Bose–Hubbard model on the Union Jack lattice at filling 1

Each site of the infinite Union Jack lattice (a square lattice of A sites, with a B site in every square joined to its corners) holds any number of bosons, n = b†b. An A site (1/2 of all) has 4 square bonds and 4 diagonal bonds, and a B site has 4 diagonal bonds.
H = −Σ_square K_ij − 3 Σ_diagonal K_ij + Σ u_i, with K_ij = b_i†b_j + h.c. and u = 5n(n − 1).
Bound e, the lowest energy per site at mean density ⟨n⟩ = 1.

Bounds and percentage ranges are rounded outwards (lower ends down, upper ends up). Gaps and other percentages come from the printed numbers.

Anderson's bound writes H as a sum of overlapping cluster Hamiltonians h, each at least its lowest level. A chemical potential handles the density: replacing u by v = u + 6.7n shifts e by 6.7. Each h conserves N = Σ n, so small N can be diagonalized (levels at or near the minimum are rounded down, to certified floors). For the tail of large N, h is bounded by a sum of one-site floors, since ±K_ij ≤ n_i + n_j.
A square bond has h = −K₁₂ + (1/16)(v₁ + v₂). On |1, 1⟩, |2, 0⟩ (symmetrized) it is [0.8375, −2; −2, 1.4625]. For N = 0…4 the lowest levels are 0, −0.581, −0.8743, −0.869, −0.561. For whole n the floor is 0.3125n² − 0.89375n ≥ 0.7n − 1.96875 on each end, so h ≥ 0.7N − 3.9375, which is at least −0.4375 from N = 5 on.
A diagonal bond, from A to B, has h = −3K₁₂ + (3/16)v₁ + ¼v₂. On |0, 2⟩, |1, 1⟩, |2, 0⟩ it is [5.85, −3√2, 0; −3√2, 2.93125, −3√2; 0, −3√2, 4.3875]. For N = 0…3 the lowest levels are 0, −1.542, −2.1044, −1.644. For whole n the floor is 0.9375n² − 2.68125n ≥ 2n − 5.6125 on A and 1.25n² − 2.575n ≥ 2n − 4.15 on B, so h ≥ 2N − 9.7625, which is at least −1.7625 from N = 4 on.
So e ≥ −6.7 − 0.8743 + 2 × (−2.1044) ≥ −11.784.

For the star of bonds around an A site, let h be 0.9u + 5.2n at the centre, plus the mean of 0.1u + 0.81n − 2K over its 4 square neighbours, plus the mean of u + 6.01n − 12K over its 4 diagonal neighbours. For N = 0…13 the lowest levels are 0, −3.038, −5.116, −6.533, −7.461, −8.066, −8.475, −8.75, −8.921, −9.003, −9.0055, −8.934, −8.791, −8.579, and none is below −8.302 from there to N = 27. For whole n the floor is 4.5n² − 13.3n ≥ 0.94n − 10.48 on the centre, 0.125n² − 0.4225n ≥ 0.94n − 3.6875 on each of 4 tips and 1.25n² − 2.7475n ≥ 0.94n − 2.4375 on each of 4 tips, so h ≥ 0.94N − 34.98, which is at least −8.66 from N = 28 on. The stars add up to H with u replaced by u + 6.01n, so e ≥ −6.01 + 1/2 × (−9.0055) ≥ −10.513.

Trial states bound e from above. The best Gutzwiller product of one-site states that was found has probabilities P(0), P(1), … ≈ 0.252, 0.463, 0.233, 0.047, 0.005, <0.001, … with |⟨b⟩| = 1.02 on A, and 0.323, 0.474, 0.176, 0.025, 0.002, <0.001, … with |⟨b⟩| = 0.93 on B. From its unrounded amplitudes, on-site energy 3.347 and hopping −13.459 give e ≤ −10.112. Products of clusters of 2 sites, holding 1/4 of the diagonal bonds, give −10.133. Those of 3 sites, holding 1/6 of the square bonds and 1/3 of the diagonal bonds, give −10.142. Those of 4 sites, holding 1/4 of the square bonds and 1/2 of the diagonal bonds, give −10.162.

In the table, a cluster's bonds first have equal weights within a class, each with its share of its ends. Then each u, n and bond gets its own weight. The chemical potential is optimized for every entry. Sectors up to the listed N (lower for a row's smaller clusters) are certified one by one, on symmetric states, which hold the lowest level by Perron–Frobenius. Gaps from the reweighted bounds to −10.162 are relative to T = 13.5, the size of the hopping energy in the cluster product.
clusters | sites | N ≤ | states in the largest sector | e ≥ (equal) | e ≥ (reweighted) | gap | seconds
bonds | 2, 2 | 24 | 25 | −11.783 | −11.768 | 12% | 0.2
triangles | 3 | 8 | 25 | −11.138 | −11.138 | 7.2% | 0.06
two triangles on one bond | 4, 4 | 10 | 161 | −10.892 | −10.851 | 5.1% | 0.4
stars | 9, 5 | 27 | 151832 | −10.575 | −10.513 | 2.6% | 110

Once averaged over the lattice's symmetries, a state has the same ⟨n⟩, ⟨u⟩ and ⟨K⟩ throughout each class, and reweighting exploits that. The optimum of the equally weighted stars has these uncertified averages (leaving out a cluster whose bonds' best weights are nearly 0, where any missing share lies):
part | averages | its best share of the class's u or K
α: 1 A site of degree 8 | ⟨n⟩ = 1.12, ⟨u⟩ = 4.08 | 0.89
β: 4 A sites of degree 1 | ⟨n⟩ = 1.11, ⟨u⟩ = 3.85 | 0.10
γ: 4 B sites of degree 1 | ⟨n⟩ = 0.93, ⟨u⟩ = 2.46 | 0.99
4 square bonds α–β | ⟨K⟩ = 2.12 | 1.00
4 diagonal bonds α–γ | ⟨K⟩ = 1.96 | 0.99
After reweighting, ⟨u⟩ = 3.77 on A sites, ⟨u⟩ = 2.33 on B sites, ⟨K⟩ = 2.04 on square bonds and ⟨K⟩ = 1.92 on diagonal bonds. Leaving the weights of n, of u or of the bonds unoptimized gives −10.552, −10.569 or −10.559. With all weights free, also making equivalent sites agree on every P(n) up to n = 4 gives −10.512. Thus −10.512 ≤ e ≤ −10.162, and the Gutzwiller bound is too high by 0.37% to 3.0% of T.

With the hopping scaled by s, using reweighted two triangles on one bond:
s | e ≥ | Gutzwiller e ≤ | its largest |⟨b⟩|
1/4 | −1.264 | −0.791 | 0.84
1/2 | −4.195 | −3.597 | 0.96
3/4 | −7.468 | −6.787 | 1.00
5/4 | −14.286 | −13.504 | 1.03
3/2 | −17.750 | −16.934 | 1.04
2 | −24.728 | −23.862 | 1.05
As e is concave in s, the true hopping energy at s = 1 is at least (−24.728 + 10.162)/1 = −14.566 and at most (−10.162 + 4.195)/0.5 = −11.934.